Ground-state bootstrap of an anharmonic well in a magnetic field

A spinless particle of unit mass and charge moves in ℝ², with ħ = 1, in a uniform field B = 4 across the plane. H = ½(p − A)² + V, with A = ½B(−y, x) and
  V = 0.5x² + x⁴ + 0.5y² + 0.1x²y + 0.5x²y².
Bound the ground energy E₀ on both sides.

Bounds, including those on V and trial energies, are rounded outwards (lower ones down, upper ones up). Widths, growth factors and percentages come from the printed numbers, and keep two significant digits.

Expanded,
  H = 0.5p_x² + 0.5p_y² − 2xp_y + 2yp_x + x⁴ + 0.5x²y² + 0.1x²y + 2.5x² + 2.5y².
Means are averaged over the symmetry x → −x with complex conjugation. The equations of motion are
  i[H, x] = p_x + 2y
  i[H, y] = p_y − 2x
  i[H, p_x] = 2p_y − 4x³ − xy² − 0.2xy − 5x
  i[H, p_y] = −2p_x − x²y − 0.1x² − 5y
and stationarity gives
  O = x: ⟨p_x⟩ + 2⟨y⟩ = 0
  O = p_y: −2⟨p_x⟩ − ⟨x²y⟩ − 0.1⟨x²⟩ − 5⟨y⟩ = 0
  O = xy: ⟨xp_y⟩ + ⟨yp_x⟩ − 2⟨x²⟩ + 2⟨y²⟩ = 0
  O = xp_x: ⟨p_x²⟩ + 2⟨xp_y⟩ + 2⟨yp_x⟩ − 4⟨x⁴⟩ − ⟨x²y²⟩ − 0.2⟨x²y⟩ − 5⟨x²⟩ = 0
  O = yp_y: ⟨p_y²⟩ − 2⟨xp_y⟩ − 2⟨yp_x⟩ − ⟨x²y²⟩ − 0.1⟨x²y⟩ − 5⟨y²⟩ = 0
No operator lowers the ground energy, so ⟨O†[H, O]⟩ ≥ 0:
  O = x − iy: −⟨xp_y⟩ + ⟨yp_x⟩ + 2⟨x²⟩ + 2⟨y²⟩ + 1 ≥ 0
  O = p_x + ip_y: −2⟨p_x²⟩ − 2⟨p_y²⟩ + 4⟨x³p_y⟩ − ⟨x²yp_x⟩ + ⟨xy²p_y⟩ − 0.1⟨x²p_x⟩ + 0.2⟨xyp_y⟩ + 5⟨xp_y⟩ − 5⟨yp_x⟩ + 6.5⟨x²⟩ + 0.5⟨y²⟩ + 0.1⟨y⟩ + 5 ≥ 0
  O = p_x − ip_y: 2⟨p_x²⟩ + 2⟨p_y²⟩ − 4⟨x³p_y⟩ + ⟨x²yp_x⟩ − ⟨xy²p_y⟩ + 0.1⟨x²p_x⟩ − 0.2⟨xyp_y⟩ − 5⟨xp_y⟩ + 5⟨yp_x⟩ + 6.5⟨x²⟩ + 0.5⟨y²⟩ + 0.1⟨y⟩ + 5 ≥ 0
  O = p_x − ix: −⟨p_x²⟩ + 2⟨xp_y⟩ − 2⟨yp_x⟩ − 4⟨x⁴⟩ − ⟨x²y²⟩ − 0.2⟨x²y⟩ + ⟨x²⟩ + 0.5⟨y²⟩ + 0.1⟨y⟩ + 3 ≥ 0
  O = p_y − iy: −⟨p_y²⟩ + 2⟨xp_y⟩ − 2⟨yp_x⟩ − ⟨x²y²⟩ − 0.1⟨x²y⟩ + 0.5⟨x²⟩ − 5⟨y²⟩ + 3 ≥ 0
Products of x and p are Weyl-ordered.

The lowest Landau level and V ≥ −0.001, which a sum of squares proves, give E₀ ≥ 1.999. With mixed moments, H equals 2.27 + v†Gv, where the positive pivots of G's Gaussian elimination show that it is a sum of squares:
  v = (ip_y, p_x, ixy, x², y, ix, 1), G = [0.5, 0.4323, 0, 0.0112, 1.115, −1, 0.00187; 0.4323, 0.5, −0.0075, 0, 1, −1.197, 0; 0, −0.0075, 0.5, 0.0006, −0.0021, 0.0276, 0.0001; 0.0112, 0, 0.0006, 1, 0.0224, 0.0031, −0.1895; 1.115, 1, −0.0021, 0.0224, 2.5, −2.325, 0.00375; −1, −1.197, 0.0276, 0.0031, −2.325, 2.879, 0.0005; 0.00187, 0, 0.0001, −0.1895, 0.00375, 0.0005, 0.042], pivots ≈ 0.50, 0.13, 0.50, 1.0, 0.0033, 0.0036, 0.0060
So E₀ ≥ 2.27.

By themselves, squares O†O with O above weight 2 add nothing, since their leading terms can't cancel. They count in the rows that impose both ⟨O†O⟩ ≥ 0 and ⟨O†[H, O]⟩ ≥ 0. The weights are 1 for x and y and 2 for each momentum. The table has the least and greatest ⟨H⟩ that the constraints allow, for all O up to a weight, from exactly checked semidefinite duals. The width between them is relative to E₀ − min V ≈ 2.36.

constraints | free moments | lower | upper | width | seconds
squares only | 16 | 2.277 | none | — | 0.05
both, weight 2 | 12 | 2.277 | 2.54 | 0.11 | 0.1
both, weight 3 | 26 | 2.35943 | 2.35987 | 1.9×10⁻⁴ | 0.2
both, weight 4 | 42 | 2.35953741 | 2.35953805 | 2.7×10⁻⁷ | 1

A trial state with 46 oscillator states a mode gives E₀ ≤ 2.35953754. With constraints left out at weight 3, each bound's distance from the opposite end of the best interval, [2.35953741, 2.35953754], grows by the factor in brackets:

restriction | lower | upper
momenta appear in no product | 2.3561 (×32) | 2.48 (×360)
no O above weight 2 mixes variables | 2.3568 (×25) | 2.3647 (×16)
⟨O†[H, O]⟩ ≥ 0 only to weight 2, stationarity kept | 2.277 (×770) | 2.54 (×540)
⟨O†O⟩ only to weight 2 | 2.331 (×270) | 2.50 (×420)

With ⟨H⟩ at most the trial state's energy, the constraints bound other means, beside uncertified values.

mean of | certified at weight 3 | an optimum with squares only
L = xp_y − yp_x | [0.05210, 0.05282] | 0.018
x² + y² | [0.43321, 0.43355] | 0.44
y | [−0.01373, −0.01342] | −0.016
x² − y² | [−0.10656, −0.10585] | −0.062
(x² + y²)² | [0.3836, 0.3864] | not fixed

The trial states (x + iy)ᵐ exp(−(x² + y²)/4v) have energies
  m = 0: 0.25/v + 5v + 3.5v² ≤ 2.390 at v = 0.2
  m = 1: 0.5/v − 2 + 10v + 10.5v² ≤ 2.911 at v = 0.19
At B = 0, weight 3 and a trial state put the ground energy in [1.3603, 1.3614], so the diamagnetic shift is in [0.99813, 0.99924]. Keeping the zero-field state adds B²⟨x² + y²⟩/8 ≈ 1.395, which is 40% above the shift's upper bound. In other fields, at weight 3:

B | E₀ | ⟨xp_y − yp_x⟩
2 | [1.6561, 1.6595] | [0.0456, 0.0497]
6 | [3.230639, 3.230707] | [0.0434, 0.0441]
8 | [4.165437, 4.165453] | [0.0344, 0.0347]